Bounds on the spin states of a dimer of corner-sharing t₂g ions with three electrons

The cluster has six orbitals and three electrons, with model parameters in eV:
- ions A and B: orbitals xz, yz and xy at ε = 0, with yz and xy raised by 0.5; U = 2, J = 0.3
Each atom has Σ εᵢnᵢ + U Σ nᵢ↑nᵢ↓, plus Kanamori's (U − 5J/2)nᵢnⱼ − 2J Sᵢ·Sⱼ + J(c†ᵢ↑c†ᵢ↓cⱼ↓cⱼ↑ + h.c.) for each pair of its orbitals. The hopping −t Σσ (c†ᵢσ cⱼσ + h.c.) has t = 0.4 for A(xz)–B(xz) and A(yz)–B(yz).

E(S) is this finite model's lowest energy with total spin S, measured from 1.6 eV, the rounded minimum without hopping. Which spin is lowest, and how much of the Hilbert space does a proof need?

Bounds are rounded outwards (lower ones down, upper ones up, after a tiny safety margin that can shift even round values). Unless stated otherwise, differences and percentages come from the printed numbers.

Write n(s) for an atom with n electrons and spin s. The atomic multiplets used below are
- A and B: 0(0) at 0; 1(1/2) at 0 and 0.5; 2(1) at 1.6; 2(0) at 1.874, 2.2, 2.7 and 3.426; 3(1/2) at 4.917 and 6.083

Sort the states of spin S into classes by the multiplet on each atom, merging classes that differ by a symmetry of the bond pattern. If a state's parts have lengths xₖ, then ⟨H⟩ ≥ Σ fₖxₖ² − 2Σ τₖₗxₖxₗ, where fₖ is class k's atomic energy and τₖₗ, for l < k, is the norm of the hopping between two classes. So this comparison matrix's lowest eigenvalue bounds E(S) from below. H also conserves the parity of the electron count in each of {A(xz), B(xz)}, {A(yz), B(yz)}, A(xy) and B(xy), so each parity sector can have its own matrix, and E(S) is at least the least of their bounds. Numerically a lowest state lies in (even, odd, even, even) for S = 1/2 and 3/2. There the matrix has seven classes for S = 1/2 and one class for S = 3/2. Hopping within a class lowers f by the amount shown.

class | A B | f | τ to earlier rows, S = 1/2 | τ to earlier rows, S = 3/2 | x² at the bound, S = 1/2 | true weight
1 | 2(1) 1(1/2) | 0 | 0.200 within | 0.400 within | 0.663 | 0.724
2 | 2(0) 1(1/2) | 0.6 | 0.346 to 1, 0.200 within | no such state | 0.158 | 0.098
3 | 2(0) 1(1/2) | 0.774 | 0.470 to 1, 0.271 to 2, 0.0163 within | no such state | 0.147 | 0.148
4 | 2(0) 1(1/2) | 1.6 | 0.0570 to 3, 0.200 within | no such state | 0.0007 | 0.00004
5 | 2(0) 1(1/2) | 2.326 | 0.140 to 1, 0.0806 to 2, 0.0547 to 3, 0.192 to 4, 0.184 within | no such state | 0.004 | 0.003
6 | 3(1/2) 0(0) | 3.317 | 0.472 to 1, 0.273 to 2, 0.391 to 3, 0.0755 to 4, 0.0375 to 5 | no such state | 0.026 | 0.026
7 | 3(1/2) 0(0) | 4.483 | 0.131 to 1, 0.0755 to 2, 0.0246 to 3, 0.273 to 4, 0.292 to 5 | no such state | 0.001 | 0.001

With their entries unrounded, the matrices' lowest eigenvalues are at least −0.701 and −0.401. Next, keep all states below a cut in f. Alone they give an upper bound. Keeping their coupling to the rest, whose own block is replaced by floors from its comparison matrix, gives a lower bound. For S = 1/2 the cuts keep 24 and 54 of 70 states. The last row is a verified diagonalization, and the others took 0.1 s in all.

method | E(1/2) | E(3/2)
classes by charge alone | ≥ −0.654 | ≥ −0.501
classes by multiplet | ≥ −0.709 | ≥ −0.401
classes by multiplet and parity | ≥ −0.701 | ≥ −0.401
cut at 1 eV | [−0.646, −0.523] | [−0.401, −0.399]
cut at 3 eV | [−0.644, −0.532] | [−0.401, −0.399]
all states | [−0.6431, −0.6430] | [−0.4001, −0.3999]

For S = 1/2 the multiplet bound in the sector shown misses the last row's upper end by 0.058 eV, or 9.0% of |E(1/2)|, which measures the gain from hopping. Making the true state's couplings between classes all negative accounts for 2% of the unrounded slack; that part is interference around loops of classes. Finer classes needn't help: for S = 1/2, splitting the charge classes by multiplet lowers the bound. The ground state is a doublet, and the quartet is 242.9 to 243.2 meV higher. Given its upper bound, the rows down to classes by charge alone already exclude the other spin shown.

With every hopping scaled, the bound by multiplet and parity and a numerical eigenvector give these brackets.

factor | E(1/2) | E(3/2) | width/|E(1/2)|
0.25 | [−0.0877, −0.0854] | [−0.10001, −0.09999] | 2.7%
0.5 | [−0.248, −0.233] | [−0.20001, −0.19999] | 6.4%
1.5 | [−1.236, −1.128] | [−0.675, −0.599] | 9.6%
2 | [−1.808, −1.650] | [−1.115, −0.827] | 9.6%